A lower bound worked in full for SiBr₂ with Si–Br1 at 4.5 Å, (4e, 4o)

The model geometry is C2v, with these bond lengths in Å: each Si–Br 2.26. Angle: Br1–Si–Br2 102°. From there Si–Br1 is set to 4.5 Å, the pieces moving rigidly. H is the Coulomb Hamiltonian of 4 electrons in the 4 natural orbitals of a ¹A′ CASSCF/cc-pVDZ solution, with 40 inner orbitals (29 a′, 11 a″) kept full.

Orbitals (Cs labels; main atomic weights):
1 (a′): on Si; Si 3s 84%, Si 3p 14%
2 (a′): σ(Si–Br1); Br1 4p 56%, Si 3p 42%
3 (a′): σ*(Si–Br1); Si 3p 52%, Br1 4p 44%
4 (a″): Si 3pπ

With E_pq = Σ_σ a†_pσ a_qσ, and leaving out the constant energy of the nuclei and inner orbitals, H = Σ h_pq E_pq + ½ Σ (pq|rs)(E_pq E_rs − δ_qr E_ps). The integrals below, rounded to whole millihartrees (mEh), define this finite model, whose lower bounds say nothing about the continuum. Those not related to them by permutation symmetry are zero.
h₁₁ = −1348, h₂₂ = −969, h₃₃ = −966, h₄₄ = −1074, h₁₂ = 5, h₁₃ = 21, h₂₃ = −87
(11|11) = 421, (22|22) = 273, (33|33) = 269, (44|44) = 442, (11|22) = 225, (11|33) = 252, (11|44) = 414, (22|33) = 268, (22|44) = 216, (33|44) = 242
(12|12) = 32, (13|13) = 40, (14|14) = 98, (23|23) = 140, (24|24) = 9, (34|34) = 11
(11|12) = 9, (11|13) = −5, (11|23) = 115, (12|13) = 35, (12|22) = −9, (12|23) = 12, (12|33) = −7, (12|44) = 13, (13|22) = −6, (13|23) = 1, (13|33) = −7, (14|24) = 7, (14|34) = 2, (22|23) = −44, (23|33) = −18, (23|44) = 110, (24|34) = 10

Enclose its lowest singlet energy E by a trial state and a certificate short enough to check.

Energy bounds are rounded outwards (lower ones down, upper ones up), and floors on eigenvalues and the certificate's constant are rounded down. Gaps come from the printed energies.

The determinant Φ with occupations |2200⟩ has E₀ = 2h₁₁ + 2h₂₂ + (11|11) + (22|22) + 4(11|22) − 2(12|12) = −3104. These orthogonal functions have its spin:
E₃₂²Φ/2, with coupling to Φ (23|23) = 140, lies −2h₂₂ + 2h₃₃ − (22|22) + (33|33) − 4(11|22) + 4(11|33) + 2(12|12) − 2(13|13) = 94 above it
E₄₁²Φ/2, with coupling to Φ (14|14) = 98, lies −2h₁₁ + 2h₄₄ − (11|11) + (44|44) − 4(11|22) + 4(22|44) + 2(12|12) − 2(24|24) = 579 above it
E₃₁²E₄₂²Φ/4, with coupling to Φ 0
On Φ and these, H − E₀ has the lower triangle [0; 140, 94; 98, 0, 579; 0, 98, 140, 681]. The coefficients 1, −0.72, −0.16, 0.12 give E ≤ −3104 − 181.912/1.5584 ≤ −3220.72. Full CI, which is numerically exact, gives E ≤ −3221.248, so the correlation energy E₀ − E is 117.248 mEh.

On 4 electrons, H is a sum over pairs of K = (h + h′)/3 + v, where h and h′ act on the pair's two electrons and v is their repulsion. A singlet has on average 3 singlet and 3 triplet pairs. Each costs at least K's lowest eigenvalue for its spin (the D condition). The normalized pair 11 has 2×(−1348)/3 + 421 = −477.7, and 12 has (−1348 − 969)/3 + 225 ± 32. Here are K's blocks, as rounded lower triangles, each with a floor on its eigenvalues that was proved by exact elimination.
Singlet 11, 12, 13, 22, 23, 33, 44: [−477.7; 15.1, −515.3; 2.8, 121.0, −479.3; 32.0, −10.4, 17.0, −373.0; 49.5, 13.0, −4.3, −103.2, −237.0; 40.0, 1.4, 0, 140.0, −66.5, −375.0; 98.0, 9.9, 2.8, 9.0, 14.1, 11.0, −274.0] ≥ −622.8
Singlet 14, 24, 34: [−295.3; 21.7, −456.0; 9.0, 91.0, −427.0] ≥ −534.2
Triplet 12, 13, 23: [−579.3; 51.0, −559.3; 11.0, −6.3, −517.0] ≥ −622.8
Triplet 14, 24, 34: [−491.3; 7.7, −474.0; 5.0, 71.0, −449.0] ≥ −533.8
So E ≥ −3×622.8 − 3×622.8 = −3736.8, a gap of 440% of the correlation energy.

Holes give the Q condition. The full shell has the Fock elements F₁₁ = −1348 + 421 + 2×225 − 32 + 2×252 − 40 + 2×414 − 98 = 685, F₂₂ = −969 + 273 + 2×225 − 32 + 2×268 − 140 + 2×216 − 9 = 541, F₃₃ = −966 + 269 + 2×252 − 40 + 2×268 − 140 + 2×242 − 11 = 636, F₄₄ = −1074 + 442 + 2×414 − 98 + 2×216 − 9 + 2×242 − 11 = 994, F₁₂ = 9, F₁₃ = −17 and F₂₃ = 256, and the energy tr(h + F) = −1501. Its 4 holes have −F for h and the same repulsion, and form 3 singlet and 3 triplet pairs.
Singlet 11, 12, 13, 22, 23, 33, 44: [−35.7; 8.5, −151.7; 0.9, 64.7, −148.3; 32.0, −17.0, 17.0, −87.7; 49.5, 11.7, −9.0, −182.9, 15.7; 40.0, 1.4, −1.9, 140.0, −146.1, −155.0; 98.0, 9.9, 2.8, 9.0, 14.1, 11.0, −220.7] ≥ −272.5
Singlet 14, 24, 34: [−47.7; 17.0, −286.7; 7.7, 34.7, −290.3] ≥ −323.4
Triplet 12, 13, 23: [−215.7; −5.3, −228.3; 12.3, −11.0, −264.3] ≥ −269.6
Triplet 14, 24, 34: [−243.7; 3.0, −304.7; 3.7, 14.7, −312.3] ≥ −323.7
So E ≥ −1501 − 3×323.4 − 3×323.7 = −3442.3, a gap of 189%.

Subtracting squares first does better. Let γ_pq = ⟨E_pq⟩ and Γ_pq,rs = Σ_στ ⟨a†_pσ a†_qτ a_sτ a_rσ⟩ = Γ_qp,sr = Γ_rs,pq in a real state, so that ⟨H⟩ = Σ h_pq γ_pq + ½ Σ (pr|qs) Γ_pq,rs. ‖B‖² is ⟨B†B⟩ summed over any spin components, P†_pq = a†_p↑a†_q↓ + a†_q↑a†_p↓ (one term if p = q), and σ_pq = a†_p σ a_q with Pauli's matrices.
s₁ = ‖P†₂₂ − 0.84P†₂₃ + 0.73P†₃₃‖² = 2.9441 − 1.7056γ₂₂ − 1.2385γ₃₃ + 2.9064γ₂₃ + 0.5Γ₂₂,₂₂ + 0.7056Γ₂₃,₂₃ + 0.7056Γ₂₃,₃₂ + 0.26645Γ₃₃,₃₃ − 1.68Γ₂₂,₂₃ + 0.73Γ₂₂,₃₃ − 1.2264Γ₂₃,₃₃
s₂ = ‖σ₁₁ − 0.24σ₁₂‖² = 3γ₁₁ + 0.1728γ₂₂ − 1.44γ₁₂ − 3Γ₁₁,₁₁ − 0.1152Γ₁₂,₁₂ − 0.0576Γ₁₂,₂₁ + 1.44Γ₁₁,₁₂
s₃ = ‖σ₁₃ − 0.66σ₁₂ − 0.11σ₂₂‖² = 1.3431γ₂₂ + 3γ₃₃ − 3.96γ₂₃ − 0.8712Γ₁₂,₁₂ − 0.4356Γ₁₂,₂₁ − 2Γ₁₃,₁₃ − Γ₁₃,₃₁ − 0.0363Γ₂₂,₂₂ + 2.64Γ₁₂,₁₃ − 0.4356Γ₁₂,₂₂ + 0.44Γ₁₂,₂₃ + 1.32Γ₁₂,₃₁ + 0.22Γ₁₂,₃₂
s₄ = ‖E₁₂ + 0.91E₁₃ + 0.36E₃₁ + 0.08E₃₂‖² = 0.1296γ₁₁ + 1.0064γ₂₂ + 0.8281γ₃₃ + 0.0576γ₁₂ + 1.82γ₂₃ + Γ₁₂,₂₁ + 0.9577Γ₁₃,₃₁ + 0.0064Γ₂₃,₃₂ + 0.72Γ₁₁,₂₃ + 0.6552Γ₁₁,₃₃ + 0.16Γ₁₂,₂₃ + 1.82Γ₁₂,₃₁ + 0.1456Γ₁₂,₃₃ + 0.0576Γ₁₃,₃₂
s₅ = ‖E₁₃ − 0.83E₁₂ − 0.21E₃₁ − 0.09E₃₂‖² = 0.0441γ₁₁ + 0.697γ₂₂ + γ₃₃ + 0.0378γ₁₂ − 1.66γ₂₃ + 0.6889Γ₁₂,₂₁ + 1.0441Γ₁₃,₃₁ + 0.0081Γ₂₃,₃₂ + 0.3486Γ₁₁,₂₃ − 0.42Γ₁₁,₃₃ + 0.1494Γ₁₂,₂₃ − 1.66Γ₁₂,₃₁ − 0.18Γ₁₂,₃₃ + 0.0378Γ₁₃,₃₂
s₆ = ‖σ₁₂ + 0.24σ₁₁‖² = 0.1728γ₁₁ + 3γ₂₂ + 1.44γ₁₂ − 0.1728Γ₁₁,₁₁ − 2Γ₁₂,₁₂ − Γ₁₂,₂₁ − 1.44Γ₁₁,₁₂
s₇ = ‖P†₁₁ + 0.77P†₂₂ + 0.45P†₃₃ + 0.22P†₁₃‖² = 1.8922 − 1.0484γ₁₁ − 0.5929γ₂₂ − 0.2509γ₃₃ − 0.638γ₁₃ + 0.5Γ₁₁,₁₁ + 0.0484Γ₁₃,₁₃ + 0.0484Γ₁₃,₃₁ + 0.29645Γ₂₂,₂₂ + 0.10125Γ₃₃,₃₃ + 0.44Γ₁₁,₁₃ + 0.77Γ₁₁,₂₂ + 0.45Γ₁₁,₃₃ + 0.3388Γ₁₃,₂₂ + 0.198Γ₁₃,₃₃ + 0.3465Γ₂₂,₃₃
s₈ = ‖E₁₄ + 0.36E₄₁‖² = 0.1296γ₁₁ + γ₄₄ + 1.1296Γ₁₄,₄₁ + 0.72Γ₁₁,₄₄
s₉ = ‖σ₁₂ + 0.65σ₁₃ − 0.06σ₂₂‖² = 3.0108γ₂₂ + 1.2675γ₃₃ + 3.9γ₂₃ − 2Γ₁₂,₁₂ − Γ₁₂,₂₁ − 0.845Γ₁₃,₁₃ − 0.4225Γ₁₃,₃₁ − 0.0108Γ₂₂,₂₂ − 2.6Γ₁₂,₁₃ + 0.36Γ₁₂,₂₂ + 0.156Γ₁₂,₂₃ − 1.3Γ₁₂,₃₁ + 0.078Γ₁₂,₃₂
s₁₀ = ‖P†₁₃ − 0.58P†₁₁ + 0.46P†₂₂‖² = 2.548 − 1.3364γ₁₁ − 0.2116γ₂₂ − γ₃₃ + 1.16γ₁₃ + 0.1682Γ₁₁,₁₁ + Γ₁₃,₁₃ + Γ₁₃,₃₁ + 0.1058Γ₂₂,₂₂ − 1.16Γ₁₁,₁₃ − 0.2668Γ₁₁,₂₂ + 0.92Γ₁₃,₂₂

In ⟨H⟩ − 139.1s₁ − 15.8s₂ − 24s₃ − 42s₄ − 16s₅ − 0.5s₆ − 48s₇ − 65.2s₈ − 9s₉ − 9s₁₀, these coefficients change:
constant: −2.9441×139.1 − 1.8922×48 − 2.548×9 ≥ −523.29
γ₁₁: −1348 − 3×15.8 − 0.1296×42 − 0.0441×16 − 0.1728×0.5 + 1.0484×48 − 0.1296×65.2 + 1.3364×9 ≈ −1347.73
γ₂₂: −969 + 1.7056×139.1 − 0.1728×15.8 − 1.3431×24 − 1.0064×42 − 0.697×16 − 3×0.5 + 0.5929×48 − 3.0108×9 + 0.2116×9 ≈ −818.37
γ₃₃: −966 + 1.2385×139.1 − 3×24 − 0.8281×42 − 16 + 0.2509×48 − 1.2675×9 + 9 ≈ −906.87
γ₄₄: −1074 − 65.2 = −1139.2
γ₁₂: 10 + 1.44×15.8 − 0.0576×42 − 0.0378×16 − 1.44×0.5 ≈ 29.01
γ₁₃: 42 + 0.638×48 − 1.16×9 ≈ 62.18
γ₂₃: −174 − 2.9064×139.1 + 3.96×24 − 1.82×42 + 1.66×16 − 3.9×9 ≈ −568.22
Γ₁₁,₁₁: 210.5 + 3×15.8 + 0.1728×0.5 − 0.5×48 − 0.1682×9 ≈ 232.47
Γ₁₂,₁₂: 225 + 0.1152×15.8 + 0.8712×24 + 2×0.5 + 2×9 ≈ 266.73
Γ₁₂,₂₁: 32 + 0.0576×15.8 + 0.4356×24 − 42 − 0.6889×16 + 0.5 + 9 ≈ −0.16
Γ₁₃,₁₃: 252 + 2×24 − 0.0484×48 + 0.845×9 − 9 ≈ 296.28
Γ₁₃,₃₁: 40 + 24 − 0.9577×42 − 1.0441×16 − 0.0484×48 + 0.4225×9 − 9 ≈ −0.45
Γ₁₄,₄₁: 98 − 1.1296×65.2 ≈ 24.35
Γ₂₂,₂₂: 136.5 − 0.5×139.1 + 0.0363×24 − 0.29645×48 + 0.0108×9 − 0.1058×9 ≈ 52.74
Γ₂₃,₂₃: 268 − 0.7056×139.1 ≈ 169.85
Γ₂₃,₃₂: 140 − 0.7056×139.1 − 0.0064×42 − 0.0081×16 ≈ 41.45
Γ₃₃,₃₃: 134.5 − 0.26645×139.1 − 0.10125×48 ≈ 92.58
Γ₁₁,₁₂: 18 − 1.44×15.8 + 1.44×0.5 ≈ −4.03
Γ₁₁,₁₃: −10 − 0.44×48 + 1.16×9 = −20.68
Γ₁₁,₂₂: 32 − 0.77×48 + 0.2668×9 ≈ −2.56
Γ₁₁,₂₃: 70 − 0.72×42 − 0.3486×16 ≈ 34.18
Γ₁₁,₃₃: 40 − 0.6552×42 + 0.42×16 − 0.45×48 ≈ −2.4
Γ₁₁,₄₄: 98 − 0.72×65.2 ≈ 51.06
Γ₁₂,₁₃: 230 − 2.64×24 + 2.6×9 = 190.04
Γ₁₂,₂₂: −18 + 0.4356×24 − 0.36×9 ≈ −10.79
Γ₁₂,₂₃: 24 − 0.44×24 − 0.16×42 − 0.1494×16 − 0.156×9 ≈ 2.93
Γ₁₂,₃₁: 70 − 1.32×24 − 1.82×42 + 1.66×16 + 1.3×9 = 0.14
Γ₁₂,₃₂: −12 − 0.22×24 − 0.078×9 ≈ −17.98
Γ₁₂,₃₃: 2 − 0.1456×42 + 0.18×16 ≈ −1.24
Γ₁₃,₂₂: 24 − 0.3388×48 − 0.92×9 ≈ −0.54
Γ₁₃,₃₂: 2 − 0.0576×42 − 0.0378×16 ≈ −1.02
Γ₁₃,₃₃: −14 − 0.198×48 ≈ −23.5
Γ₂₂,₂₃: −88 + 1.68×139.1 ≈ 145.69
Γ₂₂,₃₃: 140 − 0.73×139.1 − 0.3465×48 ≈ 21.83
Γ₂₃,₃₃: −36 + 1.2264×139.1 ≈ 134.59
Sharing each, unrounded, among its equal moments gives new integrals, and a new K.
Singlet 11, 12, 13, 22, 23, 33, 44: [−433.54; 3.99, −455.46; 0.03, 0.39, −455.70; −2.56, −0.79, −0.38, −440.11; 24.17, 2.84, −2.68, −30.91, −363.78; −2.40, −0.87, −1.96, 21.83, −38.76, −419.43; 51.06, 9.90, 2.83, 9.00, 14.14, 11.00, −317.47] ≥ −456.56
Singlet 14, 24, 34: [−390.63; 24.83, −427.52; 12.36, 25.30, −429.02] ≥ −454.98
Triplet 12, 13, 23: [−455.15; 0.25, −454.80; 0.09, −1.65, −446.68] ≥ −455.40
Triplet 14, 24, 34: [−439.33; 10.83, −445.52; 8.36, 5.30, −451.02] ≥ −455.42
So E ≥ −523.29 − 3×456.56 − 3×455.42 = −3259.23, a gap of 32%, and with the short trial state −3259.23 ≤ E ≤ −3220.72.

What each square buys, with the weights optimized afresh each time:
square | E ≥ with those up to it | E ≥ with all but it
s₁ | −3489 | −3542
s₂ | −3466 | −3363.9
s₃ | −3364.3 | −3351.1
s₄ | −3342.6 | −3339.6
s₅ | −3323.2 | −3285.9
s₆ | −3316.0 | −3258.0
s₇ | −3305.3 | −3309.1
s₈ | −3275.6 | −3304.9
s₉ | −3266.1 | −3270.1
s₁₀ | −3257.1 | −3266.1

A semidefinite program over all squares of aa, a†a† and a†a (DQG) certifies −3221.976 (a gap of 0.62%, in 0.05 s). Adding T1 and T2′, the sums of two squares of cubic operators whose three-electron terms cancel, gives −3221.249 (exact but for rounding).